Sobolev-type inequalities for a Coulomb-plus-cubic potential in three dimensions

(a) A particle in three dimensions has H = −∇² + V with V = r³/4 − 1/r (ħ²/2m = 1). E₀ is its lowest energy with angular momentum ℓ = 1. Bound E₀ from below by integrals over the classically allowed region.
(b) As in (a), with V = r³ − 1/r.
(c) As in (a), with V = 4r³ − 1/r.

Bounds are rounded outwards (lower ones down, upper ones up), and integrals are rounded up. Gaps and percentages come from the rounded numbers as printed.

(a) Writing ψ = rYf(r), with Y a spherical harmonic, makes f a radial function in 5 dimensions, with ∇²f = f″ + 4f′/r and weight r⁴.

On the line, a well −v binds with energy at most κ², where κ^(2p − 1) = Cₚ∫vᵖ, C₁ = 1/2, C₂ = 3/16 and C₃ = 5/36 (Keller's sharp form of Sobolev's inequality). In the variable ln r, H ≥ μ says that the well r²(μ − V) binds with κ ≤ 3/2. V increases, so for μ = V(R) it is enough that Cₚ∫r^(2p − 1)(μ − V)ᵖ dr over (0, R) is at most (3/2)^(2p − 1).

With r = Rs, μ − V = a(1 − s³) + b(1/s − 1), where a = R³/4 and b = 1/R. Let Iₚ = ∫r^(2p − 1)(μ − V)ᵖ over (0, R).

I₁ = R²(3a/10 + b/2) = 3R⁵/40 + R/2. At R = 1.9, with each term rounded up, that is at most 1.858 + 0.95 = 2.808, within the allowed 3, so E₀ ≥ (1/4)·1.9³ − 1/1.9 = 90321/76000 > 1.188.

I₂ = R⁴(9a²/140 + 5ab/42 + b²/12) = 9R¹⁰/2240 + 5R⁶/168 + R²/12. At R = 2.25, with each term rounded up, that is at most 13.37 + 3.87 + 0.43 = 17.67, within the allowed 18, so E₀ ≥ (1/4)·2.25³ − 1/2.25 = 5537/2304 > 2.403.

I₃ = R⁶(a³/60 + 13a²b/330 + 4ab²/105 + b³/60) = R¹⁵/3840 + 13R¹¹/5280 + R⁷/105 + R³/60. At R = 2.2, with each term rounded up, that is at most 35.65 + 14.39 + 2.38 + 0.18 = 52.6, within the allowed 2187/40, so E₀ ≥ (1/4)·2.2³ − 1/2.2 = 12141/5500 > 2.207.

Upper bound. The mean energy of any trial state is at least E₀. The state f = e^(−a²r²/2) has ⟨rⁿ⁺²⟩/⟨rⁿ⟩ = (n + 5)/(2a²) and ⟨r⟩ = 8/(3√π·a), and kinetic energy 5a²/2. So ⟨H⟩ = 5a²/2 + 2/(√π·a³) − 4a/(3√π), which has a minimum near a = 0.957, and a = 15/16 gives E₀ ≤ 1125/512 + 8192/(3375√π) − 5/(4√π) < 2.862.

So 2.403 ≤ E₀ ≤ 2.862, a gap of 20% of the kinetic energy (2.29). Numerically (uncertified) E₀ ≈ 2.8551. On the same scale the lower bounds 1.188, 2.403 and 2.207 miss it by 73%, 20% and 28%, and the upper by 0.30%.

(b) With r = Rs, μ − V = a(1 − s³) + b(1/s − 1), where a = R³ and b = 1/R.

I₁ = R²(3a/10 + b/2) = 3R⁵/10 + R/2. At R = 1.45, with each term rounded up, that is at most 1.923 + 0.725 = 2.648, within the allowed 3, so E₀ ≥ 1.45³ − 1/1.45 > 2.358.

I₂ = R⁴(9a²/140 + 5ab/42 + b²/12) = 9R¹⁰/140 + 5R⁶/42 + R²/12. At R = 1.72, with each term rounded up, that is at most 14.57 + 3.09 + 0.25 = 17.91, within the allowed 18, so E₀ ≥ 1.72³ − 1/1.72 > 4.507.

I₃ = R⁶(a³/60 + 13a²b/330 + 4ab²/105 + b³/60) = R¹⁵/60 + 13R¹¹/330 + 4R⁷/105 + R³/60. At R = 1.68, with each term rounded up, that is at most 39.95 + 11.86 + 1.44 + 0.08 = 53.33, within the allowed 2187/40, so E₀ ≥ 1.68³ − 1/1.68 > 4.146.

Upper bound. The state f = e^(−a²r²/2) has ⟨rⁿ⁺²⟩/⟨rⁿ⟩ = (n + 5)/(2a²) and ⟨r⟩ = 8/(3√π·a), and kinetic energy 5a²/2. So ⟨H⟩ = 5a²/2 + 8/(√π·a³) − 4a/(3√π), which has a minimum near a = 1.25, and a = 5/4 gives E₀ ≤ 125/32 + 512/(125√π) − 5/(3√π) < 5.277.

So 4.507 ≤ E₀ ≤ 5.277, a gap of 20% of the kinetic energy (3.91). Numerically (uncertified) E₀ ≈ 5.2719. On the same scale the lower bounds 2.358, 4.507 and 4.146 miss it by 75%, 20% and 29%, and the upper by 0.13%.

(c) With r = Rs, μ − V = a(1 − s³) + b(1/s − 1), where a = 4R³ and b = 1/R.

I₁ = R²(3a/10 + b/2) = 6R⁵/5 + R/2. At R = 1.15, with each term rounded up, that is at most 2.414 + 0.575 = 2.989, within the allowed 3, so E₀ ≥ 4·1.15³ − 1/1.15 > 5.213.

I₂ = R⁴(9a²/140 + 5ab/42 + b²/12) = 36R¹⁰/35 + 10R⁶/21 + R²/12. At R = 1.31, with each term rounded up, that is at most 15.31 + 2.41 + 0.15 = 17.87, within the allowed 18, so E₀ ≥ 4·1.31³ − 1/1.31 > 8.229.

I₃ = R⁶(a³/60 + 13a²b/330 + 4ab²/105 + b³/60) = 16R¹⁵/15 + 104R¹¹/165 + 16R⁷/105 + R³/60. At R = 1.28, with each term rounded up, that is at most 43.27 + 9.53 + 0.86 + 0.04 = 53.7, within the allowed 2187/40, so E₀ ≥ 4·1.28³ − 1/1.28 > 7.607.

Upper bound. The state f = e^(−a²r²/2) has ⟨rⁿ⁺²⟩/⟨rⁿ⟩ = (n + 5)/(2a²) and ⟨r⟩ = 8/(3√π·a), and kinetic energy 5a²/2. So ⟨H⟩ = 5a²/2 + 32/(√π·a³) − 4a/(3√π), which has a minimum near a = 1.64, and a = 5/3 gives E₀ ≤ 125/18 + 864/(125√π) − 20/(9√π) < 9.591.

So 8.229 ≤ E₀ ≤ 9.591, a gap of 20% of the kinetic energy (6.72). Numerically (uncertified) E₀ ≈ 9.5721. On the same scale the lower bounds 5.213, 8.229 and 7.607 miss it by 65%, 20% and 29%, and the upper by 0.28%.